CN¹²⁺ at a bond length of 0.5, lowest π state: from a local energy fitted at a few configurations to a proof

An electron moves around two fixed nuclei on the z axis: A, of charge 7, at z = −0.25, and B, of charge 6, at z = 0.25. Its distances are a from A and b from B. E is the lowest level with angular momentum 1 about the z axis. In atomic units, without the constant Coulomb energy between A and B,
  H = −∇²/2 + V, with V = −7/a − 6/b.
A large variational calculation gives E ≈ −15.9582 (computed), and the continuum for this symmetry starts at 0. The task is to prove a lower bound without a basis set.

The configurations are |a − b| ≤ 0.5 ≤ a + b. Let c = (a² + b² − 0.25)/(2ab), the cosine of the angle between the directions to A and B. The lowest state is unique and has no nodes beyond those that its symmetry forces, so it is χ times a function of a and b, where χ = x + iy. As ∇²χ = 0, ∇²(χf) = χΔf, where Δf = ∇²f + 2∇χ·∇f/χ. Then
  |∇a|² = 1, |∇b|² = 1, ∇a·∇b = c, Δa = 4/a, Δb = 4/b.

The local energy of φ = χ exp(−S) is
  W = Hφ/φ = V + ΔS/2 − |∇S|²/2.
For any state ψ of this form, integration by parts gives ⟨ψ|H − W|ψ⟩ = ∫|∇ψ − ψ∇φ/φ|²/2 ≥ 0, so E ≥ inf W (Barta's inequality). Here S must be finite inside the region. It may have cusps, but no kink across a surface, which would add a delta function to W. It is easy to choose the coefficients that maximize the lowest W on a sample of configurations, but that proves nothing, since the optimum tends to push W down wherever it is not sampled. So minimize W numerically to find a counterexample, a simple configuration where W is lower, add it to the sample, and optimize again. The coefficients are rounded one at a time, optimizing the rest again. Rounding can lower W a little. The final bound is a round number just below inf W, and its gap to E comes from the printed numbers. Where W can diverge, the constraint is that its leading coefficient is not negative. Limits are for ε → 0⁺.

Take S = αa + βb + γ ln(1.5 + a − b) + δ ln(a + b), for which
  W = (2α − 7)/a + 2(β − 3)/b + 2γ/(a(1.5 + a − b)) − 2γ/(b(1.5 + a − b)) − γ/(1.5 + a − b)² + γc/(1.5 + a − b)² + 2δ/(a(a + b)) + 2δ/(b(a + b)) − δ/(a + b)² − δc/(a + b)² − (α + γ/(1.5 + a − b) + δ/(a + b))²/2 − (β − γ/(1.5 + a − b) + δ/(a + b))²/2 − c(α + γ/(1.5 + a − b) + δ/(a + b))(β − γ/(1.5 + a − b) + δ/(a + b)).
The last two terms of S were picked by scanning about 30 simple ones, with constants sized from the variational wave function. That scan already optimized S over all configurations, and proved E ≥ −16.39 with
  S = 0.15a + 5.4b + 4.3 ln(1.5 + a − b) − 0.12 ln(a + b).
Here the coefficients are found again from a sample, and the known optimum's gap to E sets how finely to round, and when to stop.

Begin with a sample of typical configurations, drawn at random from the variational wave function and moved to the nearest points of a coarse grid:
  a = 0.625, b = 0.875 (on the side of A): W ≈ −18.06 + 3.2α + 2.286β + 0.6217γ + 2.844δ − (0.7071α + 0.5859β + 0.09697γ + 0.862δ)² − (0.3959β − 0.3167γ + 0.2639δ)²
  a = 0.35, b = 0.35 (in the midplane): W ≈ −37.1 + 5.71α + 5.71β − 0.454γ + 14.3δ − (0.707α − 0.0144β + 0.481γ + 0.99δ)² − (0.707β − 0.471γ + 1.01δ)²
  a = 0.875, b = 0.625 (on the side of B): W ≈ −17.6 + 2.29α + 3.2β − 0.578γ + 2.84δ − (0.707α + 0.586β + 0.0693γ + 0.862δ)² − (0.396β − 0.226γ + 0.264δ)²
  a = 0.75, b = 0.75 (in the midplane): W = −α²/2 − 7αβ/9 − 4αγ/27 − 32αδ/27 − β²/2 + 4βγ/27 − 32βδ/27 − 8γ²/81 − 64δ²/81 + 8α/3 + 8β/3 − 8γ/81 + 224δ/81 − 52/3
  a = 0.55, b = 0.95 (on the side of A): W ≈ −19.04 + 3.636α + 2.105β + 1.321γ + 2.977δ − (0.7071α + 0.6462β + 0.05536γ + 0.9022δ)² − (0.2871β − 0.261γ + 0.1914δ)²

Round 1. The best coefficients for the sample are about δ = 1.2, γ = 1.7, β = 2 and α = 0.47, and the lowest W in it is then −15.28. That is above the computed E, so W must be lower somewhere else.
A counterexample is a = 0.6, b = 0.1 (on the axis, on the side of B), where
  W ≈ −71.67 + 3.333α + 20β − 8.333γ + 29.25δ − (0.7071α + 0.7071β + 2.02δ)².
With these coefficients that is −26.6. Add it to the sample.

Round 2. The best coefficients for the sample are about δ = 1.3, γ = 3.2, β = 3.32 and α = −0.97, and the lowest W in it is then −15.55. That is above the computed E, so W must be lower somewhere else.
A counterexample is a = 0.2, b = 0.7 (on the axis, on the side of A), where
  W ≈ −43.571 + 10α + 2.8571β + 7.1429γ + 11.817δ − (0.70711α + 0.70711β + 1.5713δ)².
With these coefficients that is −19.29. Add it to the sample.

Round 3. The best coefficients for the sample are about δ = 1.3, γ = 4.1, β = 3.8 and α = −1.29, and the lowest W in it is then −15.58. That is above the computed E, so W must be lower somewhere else.
A counterexample is a = 0.7, b = 0.2 (on the axis, on the side of B), where
  W ≈ −40 + 2.8571α + 10β − 3.5714γ + 11.817δ − (0.70711α + 0.70711β + 1.5713δ)².
With these coefficients that is −19.54. Add it to the sample.

Round 4. The best coefficients for the sample are about δ = 0.82, γ = 4.5, β = 4.86 and α = −1.37, and the lowest W in it is then −15.85. That is above the computed E, so W must be lower somewhere else.
A counterexample is a = 0.3, b = 0.6 (on the side of A), where
  W ≈ −33.333 + 6.6667α + 3.3333β + 2.4691γ + 9.1907δ − (0.70711α + 0.39284β + 0.26189γ + 1.2222δ)² − (0.58794β − 0.48995γ + 0.65327δ)².
With these coefficients that is −18.77. Add it to the sample.

Round 5. The best coefficients for the sample are about δ = −0.14, γ = 4.43, β = 5.48 and α = 0.028, and the lowest W in it is then −16.15.
A counterexample is a = 0.5 + ε, b = ε (at B), where
  εW → 2β − γ + 4δ − 6.
With these coefficients that is −0.030, so W → −∞. Add it to the sample.

Round 6. The best coefficients for the sample are about δ = −0.12, γ = 4.5, β = 5.5 and α = −0.026, and the lowest W in it is then −16.14.
A counterexample is a = 0.15, b = 0.35 (between A and B, on the side of A), where
  W ≈ −63.81 + 13.333α + 5.7143β + 4.6774γ + 38.095δ − (0.70711α − 0.70711β + 1.0879γ)².
With these coefficients that is −17.23. Add it to the sample.

Round 7. The best coefficients for the sample are about δ = −0.07, γ = 4.7, β = 5.57 and α = −0.178, and the lowest W in it is then −16.14.
A counterexample is a = 0.3, b = 0.5 (on the side of A), where
  W = −α²/2 − 3αβ/10 − 7αγ/13 − 13αδ/8 − β²/2 + 7βγ/13 − 13βδ/8 − 70γ²/169 − 65δ²/32 + 20α/3 + 4β + 830γ/507 + 1085δ/96 − 106/3.
With these coefficients that is −16.57. Add it to the sample.

Round 8. The best coefficients for the sample are about δ = −0.12, γ = 4.7, β = 5.61 and α = −0.046, and the lowest W in it is then −16.30.
A counterexample is a = 0.48, b = 0.63 (on the side of A), where
  W ≈ −24.11 + 4.167α + 3.175β + 0.5285γ + 5.296δ − (0.7071α + 0.4411β + 0.197γ + 1.034δ)² − (0.5526β − 0.4094γ + 0.4979δ)².
With these coefficients that is −16.41. Add it to the sample.

Round 9. The best coefficients for the sample are about δ = −0.12, γ = 3.9, β = 5.2 and α = 0.36, and the lowest W in it is then −16.35.
A counterexample is a = 0.43, b = 0.66 (on the side of A), where
  W ≈ −25.37 + 4.651α + 3.03β + 1.061γ + 5.656δ − (0.7071α + 0.4616β + 0.1933γ + 1.072δ)² − (0.5357β − 0.4218γ + 0.4915δ)².
With these coefficients that is −16.41. Add it to the sample.

Round 10. The best coefficients for the sample are about δ = −0.12, γ = 4.2, β = 5.34 and α = 0.205, and the lowest W in it is then −16.37.
No configuration is much lower now. With S = 0.205a + 5.34b + 4.2 ln(1.5 + a − b) − 0.12 ln(a + b), the inequality W ≥ −16.39, with its denominators cleared, was verified rigorously for all configurations by Bernstein subdivision. That proves E ≥ −16.39, which leaves a gap of 0.43 to the computed E. This bound is the same as the one that the scan had already proved. Without rounding, the lowest W in the sample could reach −16.36 (computed). So no coefficients can give more than about that, and the rest of the gap needs more terms.